Diffusion coefficient of a generalized exclusion process with up to 2 particles a site

Each site of an infinite chain holds 0 to 2 particles. Strings of adjacent sites change at these rates:
10 ⇌ 01: 2 both ways
11 ⇌ 02: 2 forward, 1 back
20 ⇌ 11: 1 forward, 2 back
21 ⇌ 12: 2 both ways
In equilibrium the sites are independent, and 0, 1, 2 have probabilities 9/14, 3/14, 1/7. Particles are conserved, so there is no gap: if nothing else is conserved, hydrodynamics predicts that a wave of small wave number k relaxes at the rate Dk². Bound the Green–Kubo coefficient D.

Bounds are rounded outwards (lower ones down, upper ones up). Percentages come from the printed bounds, and the one after “at least” is rounded down.

The density is 1/2, and the particle number's variance per site is χ = 15/28. By the Varadhan–Spohn formula, Dχ is the infimum of ΣPc(d + δG)². The sum is over the forward moves, of probability P, rate c and particle displacement d, and δG is the change in any weighted count G of local patterns. G = 0 gives Dχ ≤ (27/196)(2) + (9/196)(2) + (9/98) + (3/98)(2) = 51/98, so D ≤ 34/35.

Upper bounds. Let N count a pattern, with * for any site. Scaling one count optimally removes b²/A, where b = ΣPc·d·δG and A = ΣPc·δG². For G = N(12) − N(21), the flux Pc splits by (d, δG) as (1, −1): 135/2401, (1, 0): 3081/9604, (1, 1): 270/2401, (1, 2): 297/9604. The distinct gains from a pattern of up to 3 sites that contains no 0, alone or less its mirror image:
G | b | A | D ≤
N(12) | 81/1372 | 1179/9604 | 0.9185
N(112) | 243/19208 | 0.05460 | 0.9660
N(122) | 81/9604 | 0.02098 | 0.9651
N(12) − N(21) | 81/686 | 702/2401 | 0.8825
N(112) − N(211) | 243/9604 | 0.09475 | 0.9589
N(122) − N(221) | 81/4802 | 0.03649 | 0.9569
Together, N(12) − N(21), N(1*2) − N(2*1) and N(112) − N(211) have A = [[702/2401,−297/4802,0.06265], [−297/4802,1539/4802,243/2744], [0.06265,243/2744,0.09475]] and b = (81/686, 0, 243/9604). The weights −A⁻¹b = (−0.470, −0.139, 0.174) remove b·A⁻¹b, and give D ≤ 0.8760.

Lower bounds. Take other reversible rates a, of either sign, on the same moves, such that forward minus backward rates in a window equal h(window less its last site) − h(window less its first). Then ΣPa·δG = 0 for every G, and Cauchy–Schwarz gives Dχ ≥ (ΣPad)²/Σ(Pa²/c).
With each rule padded to 2 sites, take a = 5 for 10→01, 8 for 11→02, 4 for 20→11, −1 for 21→12. Then h = 5[1] + 4[2], where brackets test a pattern. So Dχ ≥ (39/28)²/(1833/392), and D ≥ 182/235.
With each rule padded to 4 sites, take a = 8 for 0100→0010, 9 for 0101→0011, 6 for 0102→0012, 9 for 1100→1010, 10 for 1101→1011, 7 for 1102→1012, 6 for 2100→2010, 7 for 2101→2011, 4 for 2102→2012, 10 for 0110→0020, 14 for 0111→0021, 14 for 0112→0022, 6 for 1110→1020, 10 for 1111→1021, 10 for 1112→1022, 6 for 2110→2020, 10 for 2111→2021, 10 for 2112→2022, 5 for 0200→0110, 3 for 0201→0111, 3 for 0202→0112, 7 for 1200→1110, 5 for 1201→1111, 5 for 1202→1112, 7 for 2200→2110, 5 for 2201→2111, 5 for 2202→2112, 1 for 0210→0120, 6 for 0211→0121, 1 for 0212→0122, 6 for 1210→1120, 11 for 1211→1121, 6 for 1212→1122, 1 for 2210→2120, 6 for 2211→2121, 1 for 2212→2122. Then h = 8[*1*] + [*11] − 2[*12] + 5[*2*] + 2[*21] + 2[*22] − [1*1] + 2[1*2] + [11*] − 8[111] − 8[112] + 2[12*] + 4[121] − 4[122] + 2[2*1] + 2[2*2] − 2[21*] − 8[211] + 2[22*] − 4[221] − 4[222]. So Dχ ≥ (411/196)²/(9.569), and D ≥ 0.8577.

Optimizing over all patterns, or all such rates, within a window:
sites | independent choices of a | D ≥ | D ≤ | seconds
2 | 2 | 0.7744 | 0.8825 | <0.01
3 | 2 | 0.7744 | 0.8760 | 0.01
4 | 8 | 0.8586 | 0.8749 | 0.1
5 | 16 | 0.8611 | 0.8746 | 1
6 | 54 | 0.8711 | – | 0.7

So 0.8711 ≤ D ≤ 0.8746, a width of 0.40% of the upper bound. The uncorrelated estimate G = 0 is too high by at least 11%. With the same rates at other densities (a on 5 sites, G on 4):
density | bound from G = 0 | D ≥ | D ≤
31/758 | 1.658 | 1.651 | 1.653
13/92 | 1.304 | 1.268 | 1.272
5/4 | 0.9091 | 0.7719 | 0.7912
39/22 | 1.163 | 1.105 | 1.112